H₂⁺ in a hard spheroid

Let r₁ and r₂ be the distances from z = −0.25 and z = 0.25 on the axis. An electron is kept to r₁ + r₂ < 0.75, with ψ = 0 on the boundary and H = −½∇² − 1/r₁ − 1/r₂, in atomic units. Enclose E, the lowest level with L_z = 2, in the 3D continuum.

Bounds are rounded outwards (lower ones down, upper ones up), as are the least and greatest ratios before they are added. Gaps come from the printed numbers.

Removing the wall and merging the charges gives E ≥ −2/9.

With ξ, η = (r₁ ± r₂)/0.5 and ψ = (x + iy)² f(ξ)g(η), 2r₁r₂(H − ε)ψ/ψ = α(ξ) + β(η), where
  αf = (1 − ξ²)f″ − 6ξf′ − (0.125εξ² + ξ)f,
  βg = (η² − 1)g″ + 6ηg′ + 0.125εη²g.
For positive f and g that vanish at the wall, min α + min β ≥ 0 proves E ≥ ε, and max α + max β ≤ 0 proves E ≤ ε, since (H − ε)ψ/ψ then has one sign (Barta). Put ξ = 1 + ½t in f and η = 1 − 2t in g, with derivatives in t from now on. When a quotient's numerator and denominator are expanded in t^j(1 − t)^(n − j), it is a weighted mean of the ratios of their coefficients.

At ε = 177:
  αf = −(4t + t²)f″ − (12 + 6t)f′ − (23.125 + 22.625t + 5.53125t²)f, and a finite α needs f″(1) = −(18/5)f′(1),
  f = (1 − t)(18 − 17t + 4t²) = 18 − 35t + 21t² − 4t³,
  α = (3.75 − 56.125t + 96.5625t² + 3.53125t³ − 22.125t⁴)/(18 − 17t + 4t²),
  with ratios 3.75/18 ≈ 0.208, −41.125/55 ≈ −0.748, −49.3125/61 ≈ −0.808, 43.28125/29 ≈ 1.492, 25.59375/5 ≈ 5.119.
  8βg = −(8t − 8t²)g″ − (24 − 48t)g′ + (177 − 708t + 708t²)g,
  g = 1 + 6t + 7t² − 16t³ − 9t⁴ + 8t⁵ + 10t⁶ − 6t⁷,
  β = (33 + 194t + 403t² − 4884t³ + 9859t⁴ − 4180t⁵ − 1962t⁶ − 6510t⁷ + 11328t⁸ − 4248t⁹)/[8(1 + 6t + 7t² − 16t³ − 9t⁴ + 8t⁵ + 10t⁶ − 6t⁷)],
  with ratios 33/8 ≈ 4.125, 491/120 ≈ 4.092, 3143/728 ≈ 4.317, 6141/2280 ≈ 2.693, 4040/4032 ≈ 1.002, 3698/4112 ≈ 0.899, 9969/2376 ≈ 4.196, 2937/744 ≈ 3.948, 363/120 ≈ 3.025, 33/8 ≈ 4.125.
Since −0.81 + 0.89 > 0, E ≥ 177.

At ε = 206:
  16αf = −(64t + 16t²)f″ − (192 + 96t)f′ − (428 + 420t + 103t²)f,
  f = (1 − t)(34 − 25t − 6t² + 9t³ − 2t⁴) = 34 − 59t + 19t² + 15t³ − 11t⁴ + 2t⁵,
  α = (−3224 + 3684t − 1826t² + 987t³ − 706t⁴ − 87t⁵ + 206t⁶)/[16(34 − 25t − 6t² + 9t³ − 2t⁴)],
  with ratios −3224/544 ≈ −5.926, −15660/2864 ≈ −5.468, −31766/6064 ≈ −5.238, −33957/6640 ≈ −5.114, −20221/3984 ≈ −5.076, −6766/1248 ≈ −5.421, −966/160 ≈ −6.038.
  βg = −(t − t²)g″ − (3 − 6t)g′ + (25.75 − 103t + 103t²)g,
  g = 1 + 7t + 13t² − 21t³ − 37t⁴ + 57t⁵ − 19t⁶,
  β = (4.75 + 15.25t + 213.75t² − 774.75t³ − 777.75t⁴ + 6877.75t⁵ − 11425.25t⁶ + 7828t⁷ − 1957t⁸)/(1 + 7t + 13t² − 21t³ − 37t⁴ + 57t⁵ − 19t⁶),
  with ratios 4.75/1 ≈ 4.750, 53.25/15 ≈ 3.550, 453.5/90 ≈ 5.039, 1094/260 ≈ 4.208, −579/368 ≈ −1.573, 1094/260 ≈ 4.208, 453.5/90 ≈ 5.039, 53.25/15 ≈ 3.550, 4.75/1 ≈ 4.750.
Since −5.07 + 5.04 < 0, E ≤ 206.

Polynomials fitted to flatten α and β do better, and are checked exactly. Numerical solutions guide the fits and each ε. The ranges are taken at ε ≈ E, and gaps are relative to the rise 192 above the free level for charge 2.
degree | range of α | range of β | lower | upper | relative gap | seconds
2 | 30 | 7.6 | 138 | 380 | 1.3 | 0.2
3 | 1.8 | 7.6 | 171 | 278 | 0.56 | 0.2
4 | 0.79 | 1.2 | 186 | 200 | 0.073 | 0.2
6 | 0.0057 | 0.11 | 191.19 | 191.89 | 0.0036 | 0.2
8 | 2.5e-5 | 0.0063 | 191.498 | 191.537 | 2.0e-4 | 0.2
11 | 2.3e-9 | 2.5e-4 | 191.5161 | 191.5177 | 8.3e-6 | 0.2
15 | 2.7e-13 | 1.6e-7 | 191.51690084 | 191.51690177 | 4.8e-9 | 0.3
20 | 2.6e-13 | 4.7e-13 | 191.516901307303 | 191.516901307401 | 5.1e-13 | 0.4
α and β approach the separation constants −2.654 and 2.654 (uncertified).

Varying the wall's ξ:
wall's ξ | lower | upper
1.35 | 288.790947 | 288.790971
1.5 | 191.516900 | 191.516902
1.7 | 126.988279 | 126.988280
1.9 | 91.725738 | 91.725739